H₄³⁺ as a triangle with a tail, lowest π state: a two-sided bound from Temple's inequality, with the next level bounded by Sturmians

An electron moves around these fixed nuclei, with positions (x, y, z) in bohr:
  1: charge 1 at (0.21, 0, 0)
  2: charge 1 at (−0.83, 0.6, 0)
  3: charge 1 at (−0.83, −0.6, 0)
  4: charge 1 at (1.44, 0, 0)
E is the lowest level that is odd in z. In atomic units, without the constant repulsion between the nuclei, H = −∇²/2 + V, where V is the sum over the nuclei of −(charge)/(distance from the nucleus). The lowest such state is χ = z times a positive function, as it has no nodes beyond those that its symmetry forces. Since ∇²χ = 0, ∇²(χf) = χΔf, where Δf = ∇²f + 2∇χ·∇f/χ.
A variational calculation with many Gaussians gives E ≈ −1.3951 (computed). It guides the search, but the proof does not rely on it. The task is to bound E from both sides, without a basis set. Proved bounds are rounded outwards at each step, and the window comes from the printed bounds.

Let E₁ be the next level among states that are odd in z and even in y, as the lowest one is. On these states (H − E)(H − E₁) ≥ 0, as no level lies between. For a trial state with mean ⟨H⟩ < E₁ and variance σ² = ⟨H²⟩ − ⟨H⟩², that gives
  ⟨H⟩ − σ²/(E₁ − ⟨H⟩) ≤ E ≤ ⟨H⟩ (Temple's inequality).
E₁ may be replaced by a proved lower bound that is still above ⟨H⟩, but not by a variational estimate, which is too high. So first bound E₁ from below.

Let T = (k² − ∇²)/2. By the Birman–Schwinger principle, H has as many levels below −k²/2 as −kT⁻¹V has eigenvalues above k. For one nucleus of charge Z, that operator's eigenvalues are Z/n, and its eigenfunctions are the Sturmians of shell n, which are hydrogen-like orbitals that all have the exponent k. Keep the shells n ≤ N on each nucleus, and raise its other eigenvalues to Z/(N + 1). In the inner product ⟨f|T|g⟩, that gives
  −kT⁻¹V ≤ C + F,
where the number C is the sum of Z/(N + 1) over the nuclei, and F is the sum of Z(1/n − 1/(N + 1)) times the projection on each shell that is kept. F has finite rank, so its eigenvalues are those of a small matrix of the Sturmians' overlaps. These are polynomials times exponentials, such as (1 + kR) exp(−kR) for two 1s Sturmians a distance R apart. If C plus F's second largest eigenvalue on these states is at most k, then E₁ ≥ −k²/2. Each step tries one more shell on each group of nuclei, up to N = 3, and keeps the best if it gains enough. Here are the smallest such k, rounded up, as shells are added, where N is listed for the groups of nuclei {1}, {2, 3} and {4}:
  N | size of the matrix | C | k | F's two largest eigenvalues | −k²/2, rounded down
  2, 2, 2 | 3 | 1.333 | 1.48 | 0.431, 0.144 | −1.10
  3, 2, 2 | 5 | 1.250 | 1.47 | 0.511, 0.220 | −1.09
  2, 3, 2 | 6 | 1.167 | 1.41 | 0.597, 0.240 | −1.00 (kept)
  2, 2, 3 | 5 | 1.250 | 1.46 | 0.497, 0.204 | −1.07
  3, 3, 2 | 8 | 1.083 | 1.4 | 0.679, 0.311 | −0.98
  2, 3, 3 | 8 | 1.083 | 1.37 | 0.669, 0.278 | −0.94 (kept)
One more step, not shown, raises the bound by less than 5% of its distance from the computed E, so it is not kept. At k = 1.37, the condition was verified in interval arithmetic, which proves E₁ ≥ −0.94.

Terms that are alike share a coefficient, and are written as sums:
  Σ is over all the nuclei
  Σ_A is over nucleus 1
  Σ_B is over nuclei 2 and 3
  Σ_C is over nucleus 4
  Σ_K is over the pairs (1, 2) and (1, 3), 1.2 apart
  Σ_L is over the pair (2, 3), 1.2 apart
  Σ_M is over the pair (1, 4), 1.2 apart
  Σ_T is over the triple (1, 2, 3)
Inside a sum, a, b and d are the electron's distances from the first, second and third nucleus. So |∇a| = 1 and Δa = 4/a, and c = ∇a·∇b is the cosine of the angle between the directions to the two nuclei. Also r² = x² + y² + z².

Now take ψ = χP, with P a combination of Slater-like functions, so that Hψ = χ(VP − ΔP/2). The variance is the mean square of Hψ/ψ − ⟨H⟩, the deviation of the local energy. The tables of regions show where that is large, but do not steer the search. Each round scans a fixed list of functions, with exponents and constants sized from the variational calculation, skipping any that are nearly combinations of those in use. Of the candidates that do not raise ⟨H⟩ too far, it keeps the one that gives the least σ². The others shown are sampled afterwards, favouring a low σ² or ⟨H⟩ but leaving out near-ties with the one kept. These rounds are only computed, and the last state is then treated rigorously.

Using the computed E, draw an exponent at random near 0.9√(−2E), and round it. Start with equal orbitals on all the nuclei, P = Σ(exp(−1.6a)).
Then ⟨H⟩ ≈ −1.35 and σ² ≈ 0.16. Temple's correction is about 0.16/0.41 ≈ 0.39.

Round 1. The variance comes from these regions:
  region | probability | share of σ² | mean deviation there
  within 0.5 of nucleus 1 | 1% | 7% | 0.9
  within 0.5 of nucleus 2 or 3 | 1% | 27% | 1.7
  within 0.5 of nucleus 4 | under 0.5% | 21% | 2.6
  in between | 95% | 45% | −0.03
  over 3 from every nucleus | 3% | under 0.5% | −0.09
Some of the candidates have these Laplacians:
  f = r² exp(−1.6√(3 + r²)), Δf = (10 + 2.56r⁴/(3 + r²) + 1.6r⁴/((3 + r²)√(3 + r²)) − 14.4r²/√(3 + r²)) exp(−1.6√(3 + r²)).
  f = Σ_M((b − a) exp(−1.6b)), Δf = Σ_M((−4/a + 4/b − 9.6 + 6.4a/b − 2.56a + 2.56b + 3.2c) exp(−1.6b)).
  f = Σ_M(b exp(−1.6a)), Δf = Σ_M((4/b − 6.4b/a + 2.56b − 3.2c) exp(−1.6a)).
  f = Σ_A(a exp(−4a)), Δf = Σ_A((4/a − 24 + 16a) exp(−4a)).
  f = Σ_K((a + b) exp(−0.8a − 0.8b)), Δf = Σ_K((4/a − 3.2(a + b)/a + 4/b − 3.2(a + b)/b − 3.2(1 + c) + 1.28(1 + c)(a + b)) exp(−0.8a − 0.8b)).
  f = Σ_M(a exp(−1.6b)), Δf = Σ_M((4/a − 6.4a/b + 2.56a − 3.2c) exp(−1.6b)).
With the coefficients that minimize σ² for each of the 90 candidates, the results include:
  function | its coefficient | ⟨H⟩ | σ²
  r² exp(−1.6√(3 + r²)) | 1.3 | −1.312 | 0.102
  Σ_T((a + b + d) exp(−0.54a − 0.54b − 0.54d)) | 1.2 | −1.367 | 0.0372
  Σ_M((b − a) exp(−1.6b)) | 0.51 | −1.373 | 0.104
  Σ_M(b exp(−1.6a)) | 1.2 | −1.387 | 0.0699
  Σ_A(a exp(−4a)) | no gain (meaning under about 1%)
  Σ_K((a + b) exp(−0.8a − 0.8b)) | 0.84 | −1.372 | 0.0331
  Σ_M(a exp(−1.6b)) | −0.18 | −1.358 | 0.157
Keep Σ_K((a + b) exp(−0.8a − 0.8b)). Rounded, P = Σ(exp(−1.6a)) + 0.8 Σ_K((a + b) exp(−0.8a − 0.8b)).
Then ⟨H⟩ ≈ −1.373 and σ² ≈ 0.033. Temple's correction is about 0.033/0.43 ≈ 0.077.

Round 2. The variance comes from these regions:
  region | probability | share of σ² | mean deviation there
  within 0.5 of nucleus 1 | under 0.5% | 3% | −0.33
  within 0.5 of nucleus 2 or 3 | 1% | 5% | 0.2
  within 0.5 of nucleus 4 | under 0.5% | 9% | 1.2
  in between | 92% | 79% | −0.01
  over 3 from every nucleus | 7% | 4% | 0.13
Some of the candidates have these Laplacians:
  f = Σ_K(exp(−1.6a − 0.8b)), Δf = Σ_K((−6.4/a − 3.2/b + 3.2 + 2.56c) exp(−1.6a − 0.8b)).
  f = Σ_K(exp(−0.8a − 0.8b)), Δf = Σ_K((−3.2/a − 3.2/b + 1.28(1 + c)) exp(−0.8a − 0.8b)).
  f = Σ_K(a exp(−1.6b)), Δf = Σ_K((4/a − 6.4a/b + 2.56a − 3.2c) exp(−1.6b)).
  f = Σ_L(b² exp(−1.6a) + a² exp(−1.6b)), Δf = Σ_L((10 − 6.4b²/a + 2.56b² − 6.4bc) exp(−1.6a) + (10 − 6.4a²/b + 2.56a² − 6.4ac) exp(−1.6b)).
With the coefficients that minimize σ² for each of the 89 candidates, the results include:
  function | its coefficient | ⟨H⟩ | σ²
  Σ_K(exp(−1.6a − 0.8b)) | 1.7 | −1.3795 | 0.0215
  Σ_K(exp(−0.8a − 0.8b)) | 4.5 | −1.3866 | 0.00986
  Σ_K(a exp(−1.6b)) | −0.44 | −1.3826 | 0.0201
  Σ_L(b² exp(−1.6a) + a² exp(−1.6b)) | −0.20 | −1.3848 | 0.0228
  Σ_M(a exp(−1.6b)) | −0.33 | −1.3747 | 0.0280
Keep Σ_K(exp(−0.8a − 0.8b)). Rounded, P = Σ(exp(−1.6a)) + Σ_K((a + b) exp(−0.8a − 0.8b)) + 4.5 Σ_K(exp(−0.8a − 0.8b)).
Then ⟨H⟩ ≈ −1.387 and σ² ≈ 0.010. Temple's correction is about 0.010/0.45 ≈ 0.022.

Round 3. The variance comes from these regions:
  region | probability | share of σ² | mean deviation there
  within 0.5 of nucleus 1 | 1% | 16% | 0.4
  within 0.5 of nucleus 2 or 3 | 1% | 7% | 0.21
  within 0.5 of nucleus 4 | under 0.5% | 2% | −0.02
  in between | 93% | 71% | −0.01
  over 3 from every nucleus | 5% | 4% | 0.09
Some of the candidates have these Laplacians:
  f = Σ_K(b² exp(−1.6a)), Δf = Σ_K((10 − 6.4b²/a + 2.56b² − 6.4bc) exp(−1.6a)).
  f = Σ_M((b² − a²) exp(−3b)), Δf = Σ_M((12a²/b − 24b − 9a² + 12ac + 9b²) exp(−3b)).
  f = Σ_M(ab exp(−1.5a − 1.5b)), Δf = Σ_M((4a/b + 4b/a − 9a − 9b + 2c + 4.5ab − 3ac − 3bc + 4.5abc) exp(−1.5a − 1.5b)).
  f = Σ_M(b² exp(−1.6a)), Δf = Σ_M((10 − 6.4b²/a + 2.56b² − 6.4bc) exp(−1.6a)).
With the coefficients that minimize σ² for each of the 88 candidates, the results include:
  function | its coefficient | ⟨H⟩ | σ²
  Σ_K(b² exp(−1.6a)) | 0.069 | −1.3876 | 0.00965
  Σ_M((b² − a²) exp(−3b)) | 0.18 | −1.3869 | 0.00950
  Σ_L(b² exp(−1.6a) + a² exp(−1.6b)) | −0.23 | −1.3912 | 0.00586
  Σ_M(ab exp(−1.5a − 1.5b)) | 7.5 | −1.3927 | 0.00462
  Σ_M(b² exp(−1.6a)) | −1.3 | −1.3916 | 0.00453
Keep Σ_M(b² exp(−1.6a)). Rounded, P = Σ(exp(−1.6a)) + 2.4 Σ_K((a + b) exp(−0.8a − 0.8b)) + 9 Σ_K(exp(−0.8a − 0.8b)) − 1.3 Σ_M(b² exp(−1.6a)).
Then ⟨H⟩ ≈ −1.392 and σ² ≈ 0.0045. Temple's correction is about 0.0045/0.45 ≈ 0.010.

Round 4. The variance comes from these regions:
  region | probability | share of σ² | mean deviation there
  within 0.5 of nucleus 1 | 1% | 5% | 0.07
  within 0.5 of nucleus 2 or 3 | 1% | 12% | 0.19
  within 0.5 of nucleus 4 | under 0.5% | 5% | −0.46
  in between | 95% | 75% | within ±0.005
  over 3 from every nucleus | 3% | 3% | −0.02
Some of the candidates have these Laplacians:
  f = Σ_M((a + b) exp(−0.8a − 0.8b)), Δf = Σ_M((4/a − 3.2(a + b)/a + 4/b − 3.2(a + b)/b − 3.2(1 + c) + 1.28(1 + c)(a + b)) exp(−0.8a − 0.8b)).
  f = Σ_M(exp(−0.32a − 1.28b)), Δf = Σ_M((−1.28/a − 5.12/b + 0.1024(17 + 8c)) exp(−0.32a − 1.28b)).
  f = Σ_M(exp(−1.28a − 0.32b)), Δf = Σ_M((−5.12/a − 1.28/b + 0.1024(17 + 8c)) exp(−1.28a − 0.32b)).
  f = Σ_M(exp(−1.6b)/(2 + a)), Δf = Σ_M((−6.4/(b(2 + a)) + 2.56/(2 + a) − 4/(a(2 + a)²) + 3.2c/(2 + a)² + 2/(2 + a)³) exp(−1.6b)).
  f = Σ_B(a² exp(−3a)), Δf = Σ_B((10 − 24a + 9a²) exp(−3a)).
With the coefficients that minimize σ² for each of the 87 candidates, the results include:
  function | its coefficient | ⟨H⟩ | σ²
  Σ_M((a + b) exp(−0.8a − 0.8b)) | 1.1 | −1.3941 | 0.00330
  Σ_K(a exp(−1.6b)) | −0.50 | −1.3944 | 0.00217
  Σ_M(exp(−0.32a − 1.28b)) | −30 | −1.3942 | 0.00167
  Σ_M(exp(−1.28a − 0.32b)) | 0.68 | −1.3922 | 0.00437
  Σ_M(exp(−1.6b)/(2 + a)) | 130 | −1.3931 | 0.00248
  Σ_B(a² exp(−3a)) | no gain
Keep Σ_M(exp(−0.32a − 1.28b)). Rounded, P = Σ(exp(−1.6a)) − 22 Σ_K((a + b) exp(−0.8a − 0.8b)) − 110 Σ_K(exp(−0.8a − 0.8b)) + 12 Σ_M(b² exp(−1.6a)) − 30 Σ_M(exp(−0.32a − 1.28b)).
Then ⟨H⟩ ≈ −1.3942 and σ² ≈ 0.0017. Temple's correction is about 0.0017/0.45 ≈ 0.0038.

Round 5. The variance comes from these regions:
  region | probability | share of σ² | mean deviation there
  within 0.5 of nucleus 1 | 1% | 7% | 0.10
  within 0.5 of nucleus 2 or 3 | 1% | 5% | −0.04
  within 0.5 of nucleus 4 | under 0.5% | 2% | 0.09
  in between | 95% | 79% | within ±0.0005
  over 3 from every nucleus | 3% | 7% | −0.03
Some of the candidates have these Laplacians:
  f = Σ_L(exp(−0.8a − 1.6b) + exp(−1.6a − 0.8b)), Δf = Σ_L((−3.2/a − 6.4/b + 3.2 + 2.56c) exp(−0.8a − 1.6b) + (−6.4/a − 3.2/b + 3.2 + 2.56c) exp(−1.6a − 0.8b)).
  f = Σ_C(a² exp(−3a)), Δf = Σ_C((10 − 24a + 9a²) exp(−3a)).
  f = x exp(−1.6√(10 + r²))/(10 + r²), Δf = (−11.2x/((10 + r²)√(10 + r²)) − 14x/(10 + r²)² + 2.56r²x/(10 + r²)² + 8r²x/((10 + r²)²√(10 + r²)) + 8r²x/(10 + r²)³) exp(−1.6√(10 + r²)).
  f = Σ_B(exp(−4a)), Δf = Σ_B((16 − 16/a) exp(−4a)).
  f = Σ_K((a + b)² exp(−0.8a − 0.8b)), Δf = Σ_K((8(a + b)/a − 3.2(a + b)²/a + 8(a + b)/b − 3.2(a + b)²/b + 4(1 + c) − 6.4(1 + c)(a + b) + 1.28(1 + c)(a + b)²) exp(−0.8a − 0.8b)).
  f = Σ_L(exp(−1.5a − 1.5b)), Δf = Σ_L((−6/a − 6/b + 4.5 + 4.5c) exp(−1.5a − 1.5b)).
  f = Σ_K(exp(−1.6a)/(5 + b)), Δf = Σ_K((−6.4/(a(5 + b)) + 2.56/(5 + b) − 4/(b(5 + b)²) + 3.2c/(5 + b)² + 2/(5 + b)³) exp(−1.6a)).
With the coefficients that minimize σ² for each of the 86 candidates, the results include:
  function | its coefficient | ⟨H⟩ | σ²
  Σ_L(exp(−0.8a − 1.6b) + exp(−1.6a − 0.8b)) | −2.0 | −1.39448 | 9.16×10⁻⁴
  Σ_C(a² exp(−3a)) | −7.0 | −1.39423 | 0.00164
  x exp(−1.6√(10 + r²))/(10 + r²) | −20000 | −1.39467 | 0.00117
  Σ_B(exp(−4a)) | −0.73 | −1.39428 | 0.00160
  Σ_K((a + b)² exp(−0.8a − 0.8b)) | no gain
  Σ_L(exp(−1.5a − 1.5b)) | −6.0 | −1.39444 | 0.00104
  Σ_K(exp(−1.6a)/(5 + b)) | 8.5 | −1.39417 | 0.00158
Keep Σ_L(exp(−0.8a − 1.6b) + exp(−1.6a − 0.8b)). Rounded, P = Σ(exp(−1.6a)) − 3.3 Σ_K((a + b) exp(−0.8a − 0.8b)) − 16 Σ_K(exp(−0.8a − 0.8b)) + 1.6 Σ_M(b² exp(−1.6a)) − 5.7 Σ_M(exp(−0.32a − 1.28b)) − 2 Σ_L(exp(−0.8a − 1.6b) + exp(−1.6a − 0.8b)).
Then ⟨H⟩ ≈ −1.3945 and σ² ≈ 9.2×10⁻⁴. Temple's correction is about 9.2×10⁻⁴/0.45 ≈ 0.0020.

Round 6. The variance comes from these regions:
  region | probability | share of σ² | mean deviation there
  within 0.5 of nucleus 1 | 1% | 12% | −0.03
  within 0.5 of nucleus 2 or 3 | 1% | 5% | 0.03
  within 0.5 of nucleus 4 | under 0.5% | 2% | 0.09
  in between | 95% | 73% | within ±0.0005
  over 3 from every nucleus | 3% | 8% | −0.006
Some of the candidates have these Laplacians:
  f = Σ_M((a − b) exp(−1.6a)), Δf = Σ_M((4/a − 4/b − 9.6 + 6.4b/a + 2.56a − 2.56b + 3.2c) exp(−1.6a)).
  f = Σ_B(a exp(−1.6a)), Δf = Σ_B((4/a − 9.6 + 2.56a) exp(−1.6a)).
  f = Σ_M((a² − b²) exp(−4a)), Δf = Σ_M((−32a + 16b²/a + 16a² − 16b² + 16bc) exp(−4a)).
With the coefficients that minimize σ² for each of the 85 candidates, the results include:
  function | its coefficient | ⟨H⟩ | σ²
  Σ_M((a − b) exp(−1.6a)) | 0.62 | −1.39454 | 7.83×10⁻⁴
  Σ_B(a exp(−1.6a)) | 0.81 | −1.39482 | 7.18×10⁻⁴
  Σ_M((b² − a²) exp(−3b)) | −0.32 | −1.39455 | 8.22×10⁻⁴
  Σ_M((a² − b²) exp(−4a)) | 0.44 | −1.39457 | 6.91×10⁻⁴
  Σ_T(abd exp(−0.54a − 0.54b − 0.54d)) | 0.055 | −1.39447 | 8.91×10⁻⁴
  Σ_M(b exp(−1.6a)) | −1.3 | −1.39480 | 6.11×10⁻⁴
Keep Σ_M(b exp(−1.6a)). Rounded, P = Σ(exp(−1.6a)) − 3 Σ_K((a + b) exp(−0.8a − 0.8b)) − 12.5 Σ_K(exp(−0.8a − 0.8b)) + 1.7 Σ_M(b² exp(−1.6a)) − 5.4 Σ_M(exp(−0.32a − 1.28b)) − 2.6 Σ_L(exp(−0.8a − 1.6b) + exp(−1.6a − 0.8b)) − 1.3 Σ_M(b exp(−1.6a)).
Then ⟨H⟩ ≈ −1.3948 and σ² ≈ 6.1×10⁻⁴. Temple's correction is about 6.1×10⁻⁴/0.45 ≈ 0.0014.
One more round still finds a gain, but only six rounds were planned, so stop here.

For the last state kept, integration with interval arithmetic on boxes, with separate bounds at the nuclei and far away, gives −1.39492 ≤ ⟨H⟩ ≤ −1.39469 and σ² ≤ 6.20×10⁻⁴. Temple's correction is at most 6.20×10⁻⁴/0.454 ≤ 0.00137, which proves −1.39629 ≤ E ≤ −1.39469, a window of 0.0016.